A two-dimensional donor in a disc with a harmonic potential: Temple and Lehmann bounds

In effective atomic units, H = −½∇² − 1/r + 0.125r² acts in the 2D continuum region r < 2, with ψ = 0 at r = 2. States go as e^(imφ). Enclose E, the second level with m = 0. Levels are counted within that sector.

Bounds, including intermediate ones, are rounded outwards (lower ones down, upper ones up). Gaps and percentages come from the printed numbers.

If E < ρ ≤ E₃, the third level, then (H − E)(H − ρ) ≥ 0. That gives Temple's E ≥ ⟨H⟩ − variance/(ρ − ⟨H⟩) whenever ⟨H⟩ < ρ. The term 0.125r² is at least 0. Removing the wall at r = 2 lowers every level, to the Coulomb level n = 5/2, so E₃ ≥ −1²/(2·2.5²) = −0.08000. A share 0.46 of the kinetic energy holds −1/r above its level n = 1/2, −2/0.46. The other 0.54 sees the empty cavity, whose third level exceeds 9.36, so E₃ ≥ 0.54·9.36 − 2/0.46 ≥ 0.7065. For a higher floor, a polynomial with two nodes whose local energy Hψ/ψ is proved to exceed 7.1 shows that E₃ does too. Take ρ = 7.1.

Put r = 2x and write the radial function as f(x). On 0 < x < 1,
  Hf = [−x f″ − f′ − (4 − 4x³)f]/(8x).
The measure is x dx, and f needs f(1) = 0. In two dimensions ⟨H²⟩ diverges without the cusp f′(0) = −4f(0), so that is imposed too. The first three basis functions are
  f₁ = 1 − 4x + 3x²,  Hf₁ = 1/2 − (3/2)x + ½x² − 2x³ + (3/2)x⁴
  f₂ = x² − x³,  Hf₂ = −1/2 + (5/8)x + ½x² + ½x⁴ − ½x⁵
  f₃ = x³ − x⁴,  Hf₃ = −(9/8)x + (3/2)x² + ½x³ + ½x⁵ − ½x⁶
i, j | ⟨fᵢ, fⱼ⟩ | ⟨fᵢ, Hfⱼ⟩ | ⟨Hfᵢ, Hfⱼ⟩
1, 1 | 1/30 | 109/1680 | 31/140
1, 2 | −1/84 | −47/1680 | −23909/221760
2, 2 | 1/168 | 23/2520 | 55501/887040
1, 3 | −1/120 | −107/5040 | −25847/221760
2, 3 | 1/252 | 113/13860 | 261809/3843840
3, 3 | 1/360 | 61/7920 | 102833/1281280

The 2×2 secular equation 480ε² − 206ε − 1613 = 0 has roots −1.6310 and 2.0603 (rounded up), so E ≤ 2.0603. Lehmann's vector, which maximizes the Temple bound, is near
  f = 2f₁ − f₂ = 2 − 8x + 5x² + x³,
  Hf = 3/2 − (29/8)x + ½x² − 4x³ + (5/2)x⁴ + ½x⁵,
with ⟨H⟩ = 959/471 ≈ 2.036 and variance 3.235. Subtracting 3.235/5.064 ≈ 0.639 gives E ≥ 1.397.
The 3×3 secular equation 101640ε³ − 921228ε² − 488502ε + 3236197 = 0 has roots −1.9339, 1.7876 and 9.2102 (rounded up), so E ≤ 1.7876. Lehmann's vector is near
  f = 3f₁ − 6f₂ + 8f₃ = 3 − 12x + 3x² + 14x³ − 8x⁴,
  Hf = 9/2 − (69/4)x + (21/2)x² − 2x³ + (3/2)x⁴ + 7x⁵ − 4x⁶,
with ⟨H⟩ = 33865/18832 ≈ 1.7983 and variance 0.09258. Subtracting 0.09258/5.302 ≈ 0.0175 gives E ≥ 1.7808.

More polynomials close the gap, which is given relative to Δ = E₃ − E ≈ 5.32:
functions | Ritz upper | Temple with Ritz's vector | Lehmann lower | gap/Δ | seconds
2 | 2.07 | 1.31 | 1.40 | 0.13 | 0.003
3 | 1.7876 | 1.7515 | 1.7814 | 0.0012 | 0.003
4 | 1.78256 | 1.78175 | 1.78208 | 9.0e-5 | 0.004
5 | 1.782440 | 1.782267 | 1.782428 | 2.3e-6 | 0.008
7 | 1.782430058 | 1.782429837 | 1.782430042 | 3.0e-9 | 0.01

The lower bound that each floor gives, with three functions:
floor | ρ | Lehmann
free atom | −0.08 | no bound
shared kinetic energy | 0.7065 | no bound
local energy | 7.1 | 1.78144
At ρ = 7.1, raising the lower bound from 1.7814 to 1.782430042 closes 17% of the 3-function gap.

Local-energy bounds on the lowest level at four values of m:
m | lower | upper
0 | −1.9415 | −1.9414
1 | 0.9075 | 0.9076
2 | 2.6178 | 2.6179
3 | 4.5257 | 4.5258
So E lies above the lowest levels of m = 0 and 1, and below every level of m = 2 and 3.